Delsarte–Yudin bounds for 28 particles on a circle with the attractive–repulsive power law r³ − 2r²

N = 28 classical particles lie on the unit circle in ℝ², and r is the chord between two. The energy E sums r³ − 2r² over all 378 pairs, and E₀ is its minimum. Particles may coincide.

Bounds are rounded outwards (lower ones down, upper ones up) after allowing for numerical error, which can move even a round value. Gaps and the slack on the trial come from the printed bounds, and shares of the slack are rounded so that they add up.

Write r³ − 2r² as f(t), with t = x·y = 1 − r²/2. For a pair at the angle θ put P_k(t) = cos kθ. By the addition theorem, each structure factor S_k = 1 + (1/14) Σ_pairs P_k(t) is a sum of squares. For h = Σ c_k P_k,
E = 392 c₀ − 14 h(1) + Σ_pairs (f − h) + 14 Σ_(k≥1) c_k S_k,
so E₀ ≥ 392 c₀ − 14 h(1) if h ≤ f and c₁, c₂, … ≥ 0. Numerically f = −0.605 − 0.0744 P₁ + 0.582 P₂ + 0.0647 P₃ + 0.0176 P₄ + 0.00678 P₅ + 0.00317 P₆ + … The negative P₁ term rules out h = f.

Linear programs find h, and interval arithmetic proves h ≤ f. The dual optimum (uncertified) gives a particle w partners at each contact point t, and its first negative S_k shows the least degree worth trying next.
degree | t (w) with w ≥ 0.01 | f(t) | lower bound | next S_k ≤ −0.002 (k ≤ 30) | seconds
1 | 0.111 (27) | −1.185 | −449 | S₂ = −25 | 0.03
2 | 0.694 (27) | −0.745 | −281.8 | S₃ = −19 | 0.03
3 | −0.228 (7.8), 0.809 (19.2) | −1.063, −0.528 | −257.62 | S₄ = −9.9 | 0.04
4 | −0.006 (9.2), 0.855 (17.8) | −1.17, −0.424 | −256.53 | S₅ = −16 | 0.03
5 | 0.15 (11.5), 0.906 (15.5) | −1.183, −0.294 | −254.11 | S₆ = −20 | 0.03
7 | −0.14 (5.6), 0.489 (9.2), 0.938 (12.1) | −1.117, −1.011, −0.204 | −253.40 | S₈ = −13 | 0.06
9 | −0.31 (3), 0.177 (6.2), 0.666 (8.1), 0.958 (9.7) | −0.999, −1.18, −0.79, −0.144 | −253.05 | S₁₀ = −8.5 | 0.07
12 | −0.317 (2.5), 0.055 (4.4), 0.46 (5.7), 0.791 (6.8), 0.974 (7.7) | −0.993, −1.182, −1.038, −0.566, −0.092 | −252.93 | S₁₃ = −6.3 | 0.07
30 | −0.345 (1.8), …, 0.781 (3.3), 0.885 (2.9), 0.957 (3.8), 0.995 (3.1) | −0.968, …, −0.586, −0.35, −0.147, −0.019 | −252.87 | – | 0.1

The best of 300 descents puts the particles on 26 sites, to within r = 0.02: 2 sites holding 2 and 24 sites holding 1. Between sites t runs from −0.953 to 0.9968. Its S_k start 12, 0.069, 0.72, 0.047, 0.61, 0.022. Its verified energy gives −252.87 ≤ E₀ ≤ −248.31. Random positions average −228.57, so the correlation energy (the amount that the upper bound saves) is 19.74. Relative to the correlation energy, the gap is 1000% at degree 1, 170% at 2, 47% at 3, 42% at 4, 29% at 5, 26% at 7, 24% at 9, 23% at 12 and 23% at 30.

A short certificate is exactly
h = −0.6471 + 0.525 P₂ + 0.099 P₃ + 0.013 P₅ + 0.001 P₆ + 0.002 P₇,
with h ≤ f proved on 15 subintervals. It has h(1) = −0.0071 against f(1) = 0, so E₀ ≥ −253.57. Its slack on the trial is 5.26. From unrounded values, the S_k supply 31.1% of that, including S₂ (9.7%), S₃ (18.9%) and S₅ (2.1%). The table shares out the rest, assigning the trial's pairs to the nearest local minimum of f − h.
t | P₂, P₃, P₅, P₆, P₇ | f | h | pairs | share of slack
−0.141 | −0.96, 0.412, −0.65, −0.661, 0.836 | −1.1167 | −1.1179 | 111 | 61.1%
0.487 | −0.526, −0.999, 0.563, 0.996, 0.407 | −1.0127 | −1.0128 | 107 | 1.6%
0.936 | 0.752, 0.472, −0.226, −0.554, −0.812 | −0.2102 | −0.2106 | 160 | 6.2%

The same h gives E₀ ≥ −0.32355N² + 0.00355N for every N.
N | lower | trial's sites × occupancy | upper
26 | −218.63 | 2×2 + 22×1 | −214.11
27 | −235.78 | 2×2 + 23×1 | −230.89
28 | −253.57 | 2×2 + 24×1 | −248.31
29 | −272.01 | 2×2 + 25×1 | −266.37
30 | −291.09 | 2×2 + 26×1 | −285.05

Must particles come close? If all pairs have r ≥ r₀, h ≤ f is only needed there, and degree 30 gives no gain for r₀ = 0.02, no gain for r₀ = 0.05 and no gain for r₀ = 0.1. The upper bound isn't exceeded, so this decides nothing.